Testing a 2-RDM bound against second-order perturbation theory: H₅⁻ as a straight chain with spacings 1.50 and 3.00 Å in turn

H₅⁻, as a straight chain with spacings 1.50 and 3.00 Å in turn. We keep all 6 electrons, in 5 localized RHF/6-31G orbitals. Filled in the mean field: 1 = σ(H1–H2), 2 = σ(H3–H4), 3 = s(H5). Empty: 4 = σ*(H1–H2), 5 = σ*(H3–H4).

H = Σ h_pq E_pq + ½ Σ (pq|rs)(E_pq E_rs − δ_qr E_ps), where E_pq = a_p†a_q + b_p†b_q, and a and b annihilate up and down electrons. Our bounds are for this finite model, defined by these rounded integrals, with h_pq = h_qp, (pq|rs) = (qp|rs) = (rs|pq) and all others zero. Repulsion integrals under 3 were replaced by their mean field. All energies are in millihartree.
h11 = −1224, h22 = −1306, h33 = −928, h44 = −1008, h55 = −1067, h12 = −7, h13 = 9, h14 = 56, h15 = −1, h23 = −12, h24 = −5, h25 = −4, h34 = −9, h35 = 58, h45 = 1
(11|11) = 476, (11|22) = 126, (11|33) = 72, (11|44) = 489, (11|55) = 116, (22|22) = 474, (22|33) = 164, (22|44) = 133, (22|55) = 459, (33|33) = 467, (33|44) = 77, (33|55) = 213, (44|44) = 535, (44|55) = 123, (55|55) = 490
(14|14) = 172, (23|23) = 11, (25|25) = 155, (34|34) = 6, (35|35) = 55
(11|14) = 6, (11|15) = −7, (11|23) = −7, (11|24) = −13, (11|25) = 21, (11|34) = 32, (11|35) = −15, (11|45) = 5, (22|13) = −4, (22|14) = −24, (22|15) = 4, (22|24) = 17, (22|25) = 21, (22|34) = −3, (22|35) = −81, (22|45) = 10, (33|14) = −7, (33|23) = 5, (33|24) = 4, (33|25) = −31, (33|34) = −36, (33|35) = 94, (33|45) = −11, (44|14) = −9, (44|15) = −7, (44|23) = −8, (44|24) = −14, (44|25) = 23, (44|34) = 34, (44|35) = −15, (44|45) = 6, (55|13) = −3, (55|14) = −21, (55|15) = 5, (55|23) = 11, (55|24) = 16, (55|25) = −26, (55|34) = −8, (55|35) = −72, (55|45) = 7
(12|14) = −6, (13|14) = 13, (14|25) = −7, (14|35) = 4, (14|45) = −4, (23|25) = −40, (23|35) = −3, (24|25) = 4, (24|35) = −3, (25|34) = 3, (25|45) = 8, (34|35) = −10, (35|45) = −6

To see why a bound on the energy E of the lowest singlet is loose, we weaken the correlation. Let F = Σ ε_p n_p, where ε is the diagonal of the Fock matrix, and replace H by F + λ(H − F). Does the bound get the energy right to second order in λ, and which conditions make it do so? The variational 2-RDM (two-electron reduced density matrix) lower bound, or bootstrap, is a semidefinite program. Its unknowns are the one- and two-body moments (expectation values), and it minimizes ⟨H⟩ under conditions that the true state meets. The moments that it finds, the minimizer, need not be those of any state. They can be taken real, and averaged over spin rotations. We start with the sum rules ⟨N⟩ = 6, ⟨E_pq N⟩ = 6⟨E_pq⟩ and ⟨S²⟩ = 0, and with ⟨O†O⟩ ≥ 0 for every O that removes two electrons (the P condition), adds two (Q) or moves one (G). At each step we try further conditions, shortlist them by their results, and from that list keep the cheapest that gains at least nine tenths as much as the best, as λ → 0 when we aim at weak coupling and otherwise at λ = 1. But if we aim at weak coupling and some get the second order right, we keep the cheapest of those.

For orbital 1, say, α1 = a1†a1, β1 = b1†b1, α1′ = 1 − α1, n1 = E11, m1 = 2 − n1, S1 is its spin, and z1, s1 and d1 project on zero, single and double occupation. A configuration lists the number of electrons in each orbital. The upper bound comes from a trial state, here the lowest singlet eigenvector, at −4168.583. Its main configurations, with their weights rounded down, are 22200 85.5%, 02220 7.6%, 20202 5.7%, 00222 0.51%, 22002 0.32%, 21201 0.12%. Numbers are computed in floating point unless they are called proved. Proved bounds are rounded outwards. Unproved energies and gains can be off by 1 in their last digit, as we round them so that they add up. Working uses the printed numbers, an expectation value given without working uses the unrounded moments, and a 0 may be a small number rounded.

The ε_p = h_pp + Σ_i [2(pp|ii) − (pi|pi)], summed over filled i, are −352, −263, 0, 212 and 299. The mean-field determinant has ⟨H⟩ = −4073.
Second-order perturbation theory lowers the energy by λ² times the sum over excitations of a squared matrix element divided by the rise in F. That is 172²/1128 ≈ 26.23 for 11→44, 155²/1124 ≈ 21.37 for 22→55, 55²/598 ≈ 5.06 for 33→55, 2·10²/511 ≈ 0.39 for 33→45, 4·7²/1126 ≈ 0.17 for 12→45, 4(3² − (−3)·3 + 3²)/774 ≈ 0.14 for 23→45, 6²/424 ≈ 0.08 for 33→44, 4·4²/863 ≈ 0.07 for 13→45 and 0.03 for the rest, which add up to 53.54.

At λ = 1, ½ and ¼, the lowest singlet's energy less the determinant's, divided by λ², is −95.583, −68.737 and −60.087. The gaps that P, Q and G leave, divided by λ², are 1.669, 0.329 and 0.115. Their limit as λ → 0 comes from another semidefinite program, for the first- and second-order changes in the moments, and is 0.127. It isn't zero, so P, Q and G get even the second-order energy wrong.

Step 1. We aim at weak coupling, and look at λ = ¼, with the lowest eigenvector there as the trial state. We show a few of the moments, rounded, in units of 10⁻⁶. We mostly pick ones that differ a lot from the trial state's, or that a test below depends on.
moment | meaning | trial state | minimizer
z3 | s(H5) empty | 510 | 525
m1n5 | holes in σ(H1–H2) times electrons in σ*(H3–H4) | 31 | 1338
m2n4 | holes in σ(H3–H4) times electrons in σ*(H1–H2) | 39 | 1187
n4n5 | electrons in σ*(H1–H2) times electrons in σ*(H3–H4) | 98 | 1475
S2·S3 | spin correlation of σ(H3–H4) and s(H5) | 3 | 12
E43² | a pair from s(H5) to σ*(H1–H2) | −5288 | −7969
E52² | a pair from σ(H3–H4) to σ*(H3–H4) | −78301 | −78400
Against the trial state, the minimizer changes the terms of H that move no electrons by +0.014. Among the others, it saves most on moving a pair from s(H5) to σ*(H1–H2) (−0.004), then a pair from σ(H3–H4) to σ*(H3–H4) (−0.004), then a pair from s(H5) to σ*(H3–H4) (−0.003).
With K = n4 + n5 electrons excited, ⟨K(K − 1)⟩/⟨K⟩ would be 1 for double excitations alone. It is 1.00 in the trial state and 1.35 in the minimizer, whose excitations come in larger bunches.

To leading order, a double excitation's probability is the square of its amplitude, the moment that moves two electrons from given filled to given empty spin orbitals. So the sum of those squares, divided by half the number of excited electrons, should be at most 1 to that order. It is 0.997 in the trial state and 0.998 in the minimizer.

To find the numbered tests, we scan thousands of simple inequalities at the minimizer, and pick a few that it breaks, favouring short ones with a large estimated gain.

(1) W = S3·S5 − 3 S2·S3 vanishes unless s(H5) has an unpaired electron. If only orbital 5 has one too, W ≥ −¾, and if only 2 has, W ≥ −¾. If both have, W is −½ in the quartet and ½ ± ½√13 in the doublets. So, rounding down, W ≥ −(11/8) s3.
⟨(11/8) s3 + S3·S5 − 3 S2·S3⟩ = (11/8)(19) + (−15) − 3(12) ≈ −24.9, which is impossible. The trial state gives 9.8.

(2) The spin of σ(H3–H4) can couple to s(H5) only while that holds one electron, and S2·S3 is −¾ in a singlet and ¼ in a triplet. So S2·S3 ≤ ¼ s3.
⟨¼ s3 − S2·S3⟩ = ¼(19) − 12 = −7.25, which is impossible. The trial state gives 3.3. Mixing in 7.25/10.55 ≈ 69% of the trial state would repair it, so alone it can close at most that much of the gap.

Erdahl's T1 condition is ⟨O†O + OO†⟩ ≥ 0 for any sum O of products of three annihilators. The three-body terms cancel. T2 is like T1, but for products of a creator followed by two annihilators. T2′ extends T2 by letting each of its two squares add its own single annihilators, on any of the same orbitals, to O. Braces limit O to some orbitals. Three sets in braces give the orbitals for each of O's three factors. Doublet or quartet limits O to that spin. We can ask that a few orbitals have a positive reduced density matrix, with only the electron numbers and spins that the other orbitals can complete. Its higher moments are new unknowns, shared with any other condition on those orbitals.
A condition's cost is its number of Lagrange multipliers: one for an equation or inequality, and r(r + 1)/2 for each spin block with r rows, which makes 1000 for P, Q and G.
Several candidates are chosen in advance, with each factor on all the filled or all the empty orbitals. They include two blocks of T2′ that we already expect, together, to get the second order right. To search for good orbitals for another condition, we estimate the gains of many choices at the λ that we look at, solve with up to three of the most promising, and list the best at that λ. Other candidates may just take the orbitals of a numbered test. In all we solve with 19 conditions, and list 12.
condition | cost | gap/λ² at 1 | at ½ | at ¼ | as λ → 0
(2) alone | 1 | 1.669 | 0.322 | 0.106 | 0.121
T2 on {2,3} | 39 | 1.663 | 0.326 | 0.110 | 0.109
quartet T1 | 55 | 1.669 | 0.329 | 0.115 | 0.127
T1 on {1,2,3}{4,5}{4,5} | 84 | 1.461 | 0.329 | 0.115 | 0.126
T2 on {1,2,3}†{4,5}{4,5} | 84 | 1.669 | 0.329 | 0.115 | 0.127
density matrix of {2,3,5} | 91 | 0.747 | 0.180 | 0.058 | 0.002
T2 on {2,3,4,5}†{2}{3,5} | 172 | 1.390 | 0.193 | 0.063 | 0.063
T2′ on {3,4,5}†{3}{2,5} | 231 | 1.669 | 0.313 | 0.095 | 0.071
T2′ on {1,2,3}†{4,5}{4,5} | 259 | 1.665 | 0.328 | 0.108 | 0.069
T2 on {4,5}†{1,2,3}{4,5} | 378 | 1.658 | 0.329 | 0.113 | 0.064
T2′ on {4,5}†{1,2,3}{1,2,3} | 427 | 1.655 | 0.291 | 0.088 | 0.010
T2′ on {1,2,3}†{4,5}{4,5} plus T2′ on {4,5}†{1,2,3}{1,2,3} | 686 | 1.651 | 0.291 | 0.081 | 0.000
The cheapest that gets the second order right, to these digits, is T2′ on {1,2,3}†{4,5}{4,5} plus T2′ on {4,5}†{1,2,3}{1,2,3}. We keep T2′ on {1,2,3}†{4,5}{4,5} plus T2′ on {4,5}†{1,2,3}{1,2,3}.

Step 2. We aim at full strength, and look at λ = 1. The unit is now 10⁻⁴.
moment | meaning | trial state | minimizer
d4 | σ*(H1–H2) doubly occupied | 816 | 802
m2n4 | holes in σ(H3–H4) times electrons in σ*(H1–H2) | 214 | 1377
n4n5 | electrons in σ*(H1–H2) times electrons in σ*(H3–H4) | 229 | 1542
E53 | an electron from s(H5) to σ*(H3–H4) | 5 | −336
E53² | a pair from s(H5) to σ*(H3–H4) | −1150 | −1574
Against the trial state, the minimizer changes the terms of H that move no electrons by +3.27. Among the others, it saves most on moving an electron from s(H5) to σ*(H3–H4) (−2.49), then a pair from s(H5) to σ*(H3–H4) (−2.33), then an electron from s(H5) to σ*(H1–H2) (−0.87).
⟨K(K − 1)⟩/⟨K⟩ is 1.87, against 1.14 in the trial state.

(3) X = α4 + β4 − α1′ takes integer values, so X(X − 1) ≥ 0.
⟨½X(X − 1)⟩ = ⟨α1′ − α1′α4 − α1′β4 + α4β4⟩ = 820 − 820 − 818 + 802 = −16, which is impossible. The trial state gives 0.4.

(4) This tests the amplitude for moving a pair from s(H5) to σ*(H3–H4) with the T1 operators u = a2a5b5 and v = a2a3b3, writing (u,v) for ⟨u†v + vu†⟩.
(u,u) = ⟨α2α5β5 + α2′α5′β5′⟩ = ⟨α2′ − α2′α5 − α2′β5 + α5β5⟩ = 642 − 640 − 633 + 669 = 38
(v,v) = ⟨α2α3β3 + α2′α3′β3′⟩ = ⟨1 − α2′ − α3′ − β3′ + α2′α3′ + α2′β3′ + α3′β3′⟩ = 10000 − 642 − 148 − 148 + 53 + 41 + 90 = 9246
(u,v) = ⟨a5†b5†b3a3⟩ = −787
For O = 14u + v, (O,O) = 196(38) + 9246 + 28(−787) = −5342, which is impossible. The trial state gives 431.

We solve with 11 conditions, and list 6.
condition | cost | gap/λ² at 1 | at ½ | at ¼ | as λ → 0
density matrix of {1,4} | 15 | 1.460 | 0.291 | 0.081 | 0.000
(4) for every choice of orbitals | 60 | 1.120 | 0.291 | 0.081 | 0.000
density matrix of {2,3,5} | 91 | 0.738 | 0.179 | 0.056 | 0.000
doublet T1 on {2,5}{2,3,5}{3,4,5} | 136 | 0.578 | 0.125 | 0.045 | 0.000
quartet T2 on {1,2,3,4,5}†{2,4,5}{3,4,5} | 465 | 0.979 | 0.082 | 0.011 | 0.000
T2 on {1,2,3}†{1,2,3}{4,5} | 837 | 1.410 | 0.260 | 0.067 | 0.000
We keep doublet T1 on {2,5}{2,3,5}{3,4,5}.

Step 3. We aim at full strength, and look at λ = 1.
moment | meaning | trial state | minimizer
m1n5 | holes in σ(H1–H2) times electrons in σ*(H3–H4) | 223 | 1429
n4n5 | electrons in σ*(H1–H2) times electrons in σ*(H3–H4) | 229 | 1478
E53 | an electron from s(H5) to σ*(H3–H4) | 5 | −64
E53² | a pair from s(H5) to σ*(H3–H4) | −1150 | −1211
E51n5 | an electron from σ(H1–H2) to σ*(H3–H4), times electrons in σ*(H3–H4) | 2 | −71
Against the trial state, the minimizer changes the terms of H that move no electrons by +0.82. Among the others, it saves most on moving an electron from s(H5) to σ*(H3–H4) (−0.39), then a pair from s(H5) to σ*(H3–H4) (−0.33), then two electrons from σ(H1–H2) and σ(H3–H4) to σ*(H1–H2) and σ*(H3–H4) (−0.28).
⟨K(K − 1)⟩/⟨K⟩ is 1.93, against 1.14 in the trial state.

(5) This tests the amplitude for moving an electron from σ(H1–H2) to σ*(H3–H4) with the T2 operators u = b1†a1a4, v = b5†a1a4 and w = b5†a4a5.
(u,u) = ⟨α1β1′α4 + α1′β1α4′⟩ = ⟨α1′ − α1′β1′ − α1′α4 + β1′α4⟩ = 823 − 816 − 822 + 821 = 6
(v,v) = ⟨α1α4β5′ + α1′α4′β5⟩ = ⟨α4 − α1′α4 + α1′β5 − α4β5⟩ = 846 − 822 + 358 − 377 = 5
(w,w) = ⟨α4α5β5′ + α4′α5′β5⟩ = ⟨β5 + α4α5 − α4β5 − α5β5⟩ = 690 + 363 − 377 − 666 = 10
(u,v) = ⟨b5†b1α1′ − b5†b1α4⟩ = −3 − 22 = −25
(u,w) = ⟨a1†b5†b1a5⟩ = −2
(v,w) = ⟨−a5†a1α4 + a5†a1β5⟩ = −0 + (−35) = −35
For O = u + v + w, (O,O) = 6 + 5 + 10 + 2(−25) + 2(−2) + 2(−35) = −103, which is impossible. The trial state gives 11.6.

We solve with 11 conditions, and list 6.
condition | cost | gap/λ² at 1 | at ½ | at ¼ | as λ → 0
T2 on {1,5}†{4}{1,5} | 46 | 0.528 | 0.093 | 0.038 | 0.000
T1 on {1,2,3}{1,2,3}{4,5} | 192 | 0.556 | 0.117 | 0.040 | 0.000
T1 on {1,3,4,5} | 220 | 0.302 | 0.072 | 0.030 | 0.000
density matrix of {2,3,4,5} | 475 | 0.181 | 0.034 | 0.007 | 0.000
T2 on {1,2,3,4,5}†{1}{1,2,3,4} | 750 | 0.243 | 0.043 | 0.017 | 0.000
T2 on {1,2,3}†{1,2,3}{4,5} | 837 | 0.507 | 0.113 | 0.037 | 0.000
We keep the density matrix of {2,3,4,5}.

Step 4. We aim at full strength, and look at λ = 1. The unit is now 10⁻⁵.
moment | meaning | trial state | minimizer
m3 | holes in s(H5) | 859 | 926
n4n5 | electrons in σ*(H1–H2) times electrons in σ*(H3–H4) | 2295 | 2471
E51m1 | an electron from σ(H1–H2) to σ*(H3–H4), times holes in σ(H1–H2) | 12 | −74
E51n4 | an electron from σ(H1–H2) to σ*(H3–H4), times electrons in σ*(H1–H2) | 25 | 233
E41E52 | electrons from σ(H1–H2) to σ*(H1–H2) and from σ(H3–H4) to σ*(H3–H4) | 1542 | 2296
Against the trial state, the minimizer changes the terms of H that move no electrons by +0.354. Among the others, it saves most on moving two electrons from σ(H1–H2) and σ(H3–H4) to σ*(H1–H2) and σ*(H3–H4) (−0.106), then an electron from σ(H1–H2) to σ*(H3–H4) (−0.087), then two electrons from s(H5) to σ*(H1–H2) and σ*(H3–H4) (−0.081).

(6) This tests the amplitude for moving an electron from σ(H1–H2) to σ*(H3–H4) with the T2 operators u = b1†a1a4 and v = b5†a1a4.
(u,u) = ⟨α1β1′α4 + α1′β1α4′⟩ = ⟨α1′ − α1′β1′ − α1′α4 + β1′α4⟩ = 8201 − 8178 − 8195 + 8177 = 5
(v,v) = ⟨α1α4β5′ + α1′α4′β5⟩ = ⟨α4 − α1′α4 + α1′β5 − α4β5⟩ = 8260 − 8195 + 593 − 635 = 23
(u,v) = ⟨b5†b1α1′ − b5†b1α4⟩ = −37 − 104 = −141
For O = u + v, (O,O) = 5 + 23 + 2(−141) = −254, which is impossible. The trial state gives 20.6.

condition | cost | gap/λ² at 1 | at ½ | at ¼ | as λ → 0
T2 on {1,5}†{4}{1,5} | 46 | 0.123 | 0.023 | 0.005 | 0.000
density matrix of {1,4,5} | 91 | 0.115 | 0.022 | 0.004 | 0.000
T2′ on {1,5}†{4}{1,5} | 115 | 0.123 | 0.023 | 0.005 | 0.000
T2 on {4,5}†{1,2,3}{4,5} | 378 | 0.181 | 0.034 | 0.007 | 0.000
T2 on {1,2,3}†{1,2,3}{4,5} | 837 | 0.180 | 0.033 | 0.007 | 0.000
quartet T2 | 1275 | 0.059 | 0.011 | 0.002 | 0.000
We keep quartet T2.

At λ = 1 the gap is now 0.059, and the error in the second-order energy has gone from 0.127 to 0.000. Leaving out each addition in turn would lose 0.005, 0.000, 0.069 and 0.122 at λ = 1. For comparison, P, Q and G would leave 0.136 with all of T1 at a cost of 875, or 0.008 with all of T2′ at a cost of 10455.

For the conditions that we kept, the Lagrange multipliers write H as a constant plus terms with nonnegative expectation values (a sum-of-squares certificate, too long to print). Rounding them and the trial state, checking in exact arithmetic and rounding the result outwards proves −4168.643 ≤ E ≤ −4168.582.
Evaluating the certificate in the trial state shows where the remaining gap is, rounded so as to add up: 0.004 in Q, 0.012 in G, 0.002 in T2′ on {1,2,3}†{4,5}{4,5} plus T2′ on {4,5}†{1,2,3}{1,2,3}, 0.015 in the density matrix of {2,3,4,5} and 0.026 in quartet T2. The other conditions have under 0.001 each.